When does the well e^(−r) + 2e^(−6r) first bind in the s wave? Pointwise and averaged bounds

Take H = −∇² − g v(r) (ħ = 1, mass ½) in the continuum in three dimensions, with v(r) = e^(−r) + 2e^(−6r). Bound states with ℓ = 0 appear at g = g₁, g₂, …. Write the radial function at zero energy as f/r, and bound g₁ by iterating from f₀ = 1. Compare the start 1 − e^(−r), and the case of v multiplied by e^(−r).

Bounds are rounded outwards (lower ones down, upper ones up), and Temple's parameter ρ is rounded down. Errors and gaps come from the printed numbers.

Let h = Gf be the bounded solution of −h″ = v f with h(0) = 0. G has a positive kernel and eigenvalues 1/gⱼ, so g₁ lies between the extremes of f/Gf for any positive f (Collatz–Wielandt). Put fₙ₊₁ = Gfₙ.

v f₀ = e^(−r) + 2e^(−6r)
f₁ = 19/18 − e^(−r) − e^(−6r)/18
f₀/f₁ has its minimum 1/(19/18) = 18/19 ≈ 0.94737 at r = ∞, and diverges at r = 0. Indeed f₀ − (18/19)f₁ = z(18 + z⁵)/19 ≥ 0, with z = e^(−r).
v f₁ = 19e^(−r)/18 − e^(−2r) + 19e^(−6r)/9 − 37e^(−7r)/18 − e^(−12r)/9
f₂ = 17389/21168 − 19e^(−r)/18 + e^(−2r)/4 − 19e^(−6r)/324 + 37e^(−7r)/882 + e^(−12r)/1296
f₁/f₂ has its minimum (19/18)/(17389/21168) = 22344/17389 ≈ 1.2850 at r = ∞, and has its maximum, from the slopes, (4/3)/(457/756) = 1008/457 ≈ 2.2057 at r = 0. Indeed f₁ − (22344/17389)f₂ = z(1 − z)(334602 + 32958z + 32958z² + 32958z³ + 32958z⁴ + 51547z⁵ + 931z⁶ + 931z⁷ + 931z⁸ + 931z⁹ + 931z¹⁰)/939006 ≥ 0, with z = e^(−r). Then f₃ and f₄ are found in the same way, but not written out.

G is symmetric, so aᵢ₊ⱼ = ∫₀^∞ v fᵢ fⱼ dr depends only on i + j, and each aₖ/aₖ₊₁ is a Rayleigh quotient above g₁.
a₀ = 1 + 1/3 = 4/3 ≈ 1.333333
a₁ = 19/18 − 1/2 + 19/54 − 37/126 − 1/108 = 457/756 ≈ 0.6044974, a₀/a₁ = 1008/457 ≈ 2.205689
a₂ = 215183/530712 ≈ 0.4054610, a₁/a₂ = 320814/215183 ≈ 1.490889
a₃ ≈ 0.2846821, a₂/a₃ ≈ 1.424259
a₄ ≈ 0.2014297, a₃/a₄ ≈ 1.413307

Temple's inequality needs a number ρ ≤ g₂. Here Tr G = ∫ r v dr = 19/18 ≈ 1.0556, so g₁ ≤ a₁/a₂ ≤ 1.491 gives g₂ ≥ 1/(19/18 − 1/1.491) ≥ 2.59. With ρ = 2.59, g₁ ≥ (ρaₖ₊₁ − aₖ)/(ρaₖ₊₂ − aₖ₊₁) if the numerator is positive, and k = 0 gives about 0.232315/0.445647. The row for fₙ gives the extremes of fₙ₋₁/fₙ, and then Temple's lower and Rayleigh's upper bound from the unrounded moments up to a₂ₙ, each pair with its relative gap.

iterate | least ratio | greatest | gap/g₁ | Temple | Rayleigh | gap/g₁
f₁ | 0.94 | none | open | 0.52 | 1.491 | 69%
f₂ | 1.28 | 2.21 | 66% | 1.400 | 1.4134 | 0.95%
f₃ | 1.380 | 1.491 | 7.9% | 1.41036 | 1.41085 | 0.035%
f₄ | 1.4042 | 1.425 | 1.5% | 1.410727 | 1.4107472 | 0.0014%

A validated node count gives 1.41074298 < g₁ < 1.41074299, and g₂ ≈ 6.966. Measured from the middle of that interval, the last step divided the least ratio's error by 4.7 and Rayleigh's by 25. Knowing g₂ ≥ 6.96 would raise Temple's bound at f₂ to 1.41051, and cut its error from 0.76% to 0.017%.

Starting instead from f₀ = 1 − e^(−r):
v f₀ = e^(−r) − e^(−2r) + 2e^(−6r) − 2e^(−7r)
f₁ = 1349/1764 − e^(−r) + e^(−2r)/4 − e^(−6r)/18 + 2e^(−7r)/49
f₀/f₁ has its minimum 1/(1349/1764) = 1764/1349 ≈ 1.3076 at r = ∞, and has its maximum, from the slopes, 1/(23/42) = 42/23 ≈ 1.8261 at r = 0. Indeed f₀ − (1764/1349)f₁ = z(1 − z)(415 − 26z − 26z² − 26z³ − 26z⁴ + 72z⁵)/1349 ≥ 0, with z = e^(−r).
v f₁ = 1349e^(−r)/1764 − e^(−2r) + e^(−3r)/4 + 1349e^(−6r)/882 − 37e^(−7r)/18 + 53e^(−8r)/98 − e^(−12r)/9 + 4e^(−13r)/49
f₂ = 15775271/28619136 − 1349e^(−r)/1764 + e^(−2r)/4 − e^(−3r)/36 − 1349e^(−6r)/31752 + 37e^(−7r)/882 − 53e^(−8r)/6272 + e^(−12r)/1296 − 4e^(−13r)/8281
f₁/f₂ has its minimum (1349/1764)/(15775271/28619136) = 21886176/15775271 ≈ 1.3874 at r = ∞, and has its maximum, from the slopes, (23/42)/(14701/39312) = 21528/14701 ≈ 1.4644 at r = 0.
a₀ = 1 − 1 + 1/3 + 1/3 − 4/7 + 1/4 = 29/84 ≈ 0.3452381
a₁ = 469039/1926288 ≈ 0.2434937, a₀/a₁ = 665028/469039 ≈ 1.417852
a₂ ≈ 0.1724281, a₁/a₂ ≈ 1.412146
So a₁/a₂ gives g₁ ≤ 1.4122, an error of 0.10% instead of 5.7%, and f₁/f₂ lies between 1.387 and 1.465, a gap of 5.5% instead of 66%.

For v multiplied by e^(−r), from f₀ = 1:
v f₀ = e^(−2r) + 2e^(−7r)
f₁ = 57/196 − e^(−2r)/4 − 2e^(−7r)/49
f₀/f₁ has its minimum 1/(57/196) = 196/57 ≈ 3.4386 at r = ∞, and diverges at r = 0. Indeed f₀ − (196/57)f₁ = z²(49 + 8z⁵)/57 ≥ 0, with z = e^(−r).
v f₁ = 57e^(−2r)/196 − e^(−4r)/4 + 57e^(−7r)/98 − 53e^(−9r)/98 − 4e^(−14r)/49
f₂ = 769907/12446784 − 57e^(−2r)/784 + e^(−4r)/64 − 57e^(−7r)/4802 + 53e^(−9r)/7938 + e^(−14r)/2401
f₁/f₂ has its minimum (57/196)/(769907/12446784) = 3619728/769907 ≈ 4.7015 at r = ∞, and has its maximum, from the slopes, (11/14)/(4943/49392) = 38808/4943 ≈ 7.8511 at r = 0.
a₀ = 1/2 + 2/7 = 11/14 ≈ 0.7857143
a₁ = 57/392 − 1/16 + 57/686 − 53/882 − 2/343 = 4943/49392 ≈ 0.1000769, a₀/a₁ = 38808/4943 ≈ 7.851103
a₂ = 323129/17748192 ≈ 0.01820631, a₁/a₂ = 5328554/969387 ≈ 5.496828
a₃ ≈ 0.0034643176, a₂/a₃ ≈ 5.255380
a₄ ≈ 0.00066464638, a₃/a₄ ≈ 5.212272
Tr G = 57/196 ≈ 0.29082 and g₁ ≤ a₁/a₂ ≤ 5.497 allow ρ = 9.18. Temple's quotient at f₂ is about 0.0135961/0.00263714, so the moments give 5.155 ≤ g₁ ≤ 5.213, while f₁/f₂ lies between 4.70 and 7.86. These gaps are 1.1% and 61% of the node count's g₁ ≈ 5.201.